Spectral gap of a quantum graph with twelve vertices and 19 wires

The wires are AH, BD, BK, CL, DF, EI, FH, GJ, GK, HJ, IK of length 1; AB, AF, BC, CE, DH, EG, GI, JK of length 2. The Hamiltonian is −d²/dx², with ψ continuous and outgoing slopes that add up to zero at each vertex, so λ₁ = 0. Bound the gap λ₂. How far does it fall when a wire is cut at its midpoint?

Bounds are rounded outwards (lower ones down, upper ones up). Percentages and ratios come from the printed bounds.

Cutting CL disconnects the graph, so rearrangement compares it only with an interval of the same length 27 (Nicaise): λ₂ ≥ π²/729 ≥ 0.0135.

From above, take ψ linear on each wire, with A = −9, B = −2, C = 9, D = −8, E = 9, F = −10, G = 4, H = −8, I = 7, J = −1, K = 3, L = 10.

wire | ℓ | ∫ψ′² | ∫ψ | ∫ψ²
AB | 2 | 49/2 | −11 | 206/3
AF | 2 | 1/2 | −19 | 542/3
AH | 1 | 1 | −17/2 | 217/3
BC | 2 | 121/2 | 7 | 134/3
BD | 1 | 36 | −5 | 28
BK | 1 | 25 | 1/2 | 7/3
CE | 2 | 0 | 18 | 162
CL | 1 | 1 | 19/2 | 271/3
DF | 1 | 4 | −9 | 244/3
DH | 2 | 0 | −16 | 128
EG | 2 | 25/2 | 13 | 266/3
EI | 1 | 4 | 8 | 193/3
FH | 1 | 4 | −9 | 244/3
GI | 2 | 9/2 | 11 | 62
GJ | 1 | 25 | 3/2 | 13/3
GK | 1 | 1 | 7/2 | 37/3
HJ | 1 | 49 | −9/2 | 73/3
IK | 1 | 16 | 5 | 79/3
JK | 2 | 8 | 2 | 14/3
all | 27 | 553/2 | −3 | 3680/3

With its mean removed, λ₂ ≤ (553/2)/(3680/3 − (−3)²/27) = 1659/7358 ≤ 0.2255.

On all such functions, ∫ψ′² − 0.21∫ψ² has the diagonal (1.65, 2.58, 1.65, 2.22, 1.65, 2.22, 2.58, 3.15, 2.22, 2.22, 3.15, 0.93) and the off-diagonals −1.035 for ℓ = 1 and −0.57 for ℓ = 2. Of its pivots 1.65, 2.38, 1.51, 1.73, 1.43, 1.27, 2.35, −0.765, 1.09, 3.22, 1.60, 0.123, one is negative, so these functions' gap exceeds 0.21. The rest of a general ψ vanishes at the vertices, adds its energy without a cross term, and costs at least π²/4. By Cauchy–Schwarz, 1/λ₂ ≤ 1/0.21 + 4/π², so λ₂ ≥ 0.1935. Dividing the wires into equal elements, the same two arguments give:

length | nodes | lower | upper | width/upper | time
1 | 20 | 0.2125 | 0.2173 | 2.2% | 3 ms
1/2 | 47 | 0.2131 | 0.2144 | 0.61% | 4 ms
1/4 | 101 | 0.21335 | 0.21365 | 0.14% | 10 ms
1/8 | 209 | 0.213392 | 0.213465 | 0.034% | 50 ms

On a wire of length ℓ, a solution of energy k² is fixed by its end values, which allows an exact count. The number of levels below k² is Σ⌊kℓ/π⌋ plus the number of negative Gaussian pivots of the vertex matrix with diagonal Σ cot kℓ and off-diagonals −1/sin kℓ.

Here every kℓ is below π, so only the pivots count.

k | pivots, A to L | count
0.46195 | 3.52, 5.08, 3.21, 3.69, 3.02, 2.63, 5.00, −2.32, 2.22, 5.98, 2.30, 0.00022 | 1
0.46196 | 3.52, 5.08, 3.21, 3.69, 3.02, 2.63, 5.00, −2.32, 2.22, 5.98, 2.30, −5.1×10⁻⁵ | 2

The count alone gives 0.2133978 ≤ λ₂ ≤ 0.2134071, and its lower bound is 16 times the first one.

A cut only removes a constraint, so it cannot raise λ₂. The same count is repeated for each wire that lies on a loop.

cut | trial ψ at its vertices | new λ₂ ≥ | new λ₂ ≤ | change of midpoint
BC | −2, 9 | 0.10392 | 0.10393 | −51%
AB | −9, −2 | 0.17182 | 0.17183 | −19%
HJ | −8, −1 | 0.10949 | 0.10950 | −49%
BD | −2, −8 | 0.14678 | 0.14679 | −31%
BK | −2, 3 | 0.14130 | 0.14131 | −34%
EG | 9, 4 | 0.19234 | 0.19235 | −9.9%
GJ | 4, −1 | 0.15842 | 0.15843 | −26%
IK | 7, 3 | 0.18098 | 0.18099 | −15%
JK | −1, 3 | 0.20267 | 0.20268 | −5.0%
GI | 4, 7 | 0.20909 | 0.20910 | −2.0%
DF | −8, −10 | 0.20154 | 0.20155 | −5.6%
EI | 9, 7 | 0.19197 | 0.19198 | −10%
FH | −10, −8 | 0.20675 | 0.20676 | −3.1%
AF | −9, −10 | 0.21318 | 0.21319 | −0.10%
AH | −9, −8 | 0.20876 | 0.20877 | −2.2%
GK | 4, 3 | 0.20891 | 0.20892 | −2.1%
CE | 9, 9 | 0.14429 | 0.14430 | −32%
DH | −8, −8 | 0.21328 | 0.21330 | −0.05%

Among these, the largest fall is 51%, for BC.